A one-dimensional cluster A₃B with contact forces

The real line holds three bosons A of mass 1 and one particle B of mass 5. H = Σpᵢ²/2mᵢ + Σgᵢⱼδ(xᵢ − xⱼ) over six pairs (ħ = 1), where g(AA) = −4 and g(AB) = −1. Is A₃B stable, and where is the bottom E of its spectrum?

Decimal bounds, including those on the margin of stability, are rounded outwards (lower ones down, upper ones up). Percentages come from the printed bounds.

A pair of reduced mass μ has the cusp exp(−κ|x|), with κ = −μg: κ(AA) = 4 × 1/2 = 2 and κ(AB) = 1 × 5/6 = 5/6. So A₂ is bound at −½ × 2 × 4 = −4 and AB is bound at −½ × 5/6 × 1 = −5/12.

Hall–Post: the internal kinetic energy is the sum of the pairs' relative ones with weights (mᵢ + mⱼ)/8, and each weight divides that pair's energy. That gives E ≥ −3 × 4/(1/4) − 3 × (5/12)/(3/4) = −149/3 ≥ −49.6667.

Barta: E is at least the least Hψ/ψ of any positive ψ. The product ψ of the six cusps cancels every δ, and decays in each gap at the rate a = Σκ of the pairs spanning it. With vᵢ = −∂ᵢ ln ψ/mᵢ, the two orderings up to reflection have
ordering | a | v | Hψ/ψ = −Σ½mv² | probability
AAAB | 29/6, 17/3, 5/2 | −29/6, −5/6, 19/6, 1/2 | −841/72 − 25/72 − 361/72 − 5/8 = −53/3 | 29/44
AABA | 29/6, 17/3, 29/6 | −29/6, −5/6, 1/6, 29/6 | −841/72 − 25/72 − 5/72 − 841/72 = −214/9 | 15/44
The least value, in AABA, proves E ≥ −214/9 ≥ −23.7778. The probabilities go as 1/Πa, and averaging gives E ≤ −79/4 = −19.7500.

The v need not be a gradient. Squaring ∂ᵢ + mᵢvᵢ proves E ≥ −max Σ½mv² whenever the separation speeds of two neighbours, before and after their exchange, add up to at least −2g: 8 for AA and 2 for AB. The optimum rounds to this, with v reversed and negated in mirror images.
ordering | v | Σ½mv²
AAAB | −5.32, −1.32, 2.68, 0.8 | 20.2136
AABA | −4.74, −0.74, 0.26, 4.14 | 20.2464
In AAAB, for instance, AA has 2 × 4 = 8 and AB has −1.88 + 3.88 = 2 with AABA. Hence E ≥ −20.2464.

For an upper bound, let the rate in a gap depend freely on the two groups that it separates: a = 4.9 for A–A₂B, 3.4 for B–A₃ and 6 for A₂–AB.
ordering | probability | v | Σ½mv² | contacts Σga
AAAB | 0.5904 | −4.9, −1.1, 2.6, 0.68 | 17.15 | −19.6 − 24 − 3.4 = −47
AABA | 0.4096 | −4.9, −1.1, 0.22, 4.9 | 24.74 | −19.6 − 6 − 4.9 = −30.5
The unrounded entries give E ≤ −19.9858, and sums of 3, 8 and 24 such functions, with identical particles told apart and then symmetrized, give −20.0466, −20.1047 and −20.1208 (1.1 s).

Against E ≤ −20.1208, relative gaps are 147% for Hall–Post, 18% for Barta and 0.54% for the unrounded v, whose bound is −20.2296 (7 ms). Uncertified, the optimum's multipliers (and the trial state) give probability 0.510 (0.546) to AAAB and 0.490 (0.454) to AABA, while ⟨δ⟩ is 2.81 (2.80) for AA and 2.25 (2.20) for AB.

The same bound on the fragments gives thresholds of −16 for B + A₃, at least −5.8066 for A + A₂B and −53/12 for A₂ + AB. So A₃B is stable, by at least 4.1208 and at most 4.2296, against B + A₃.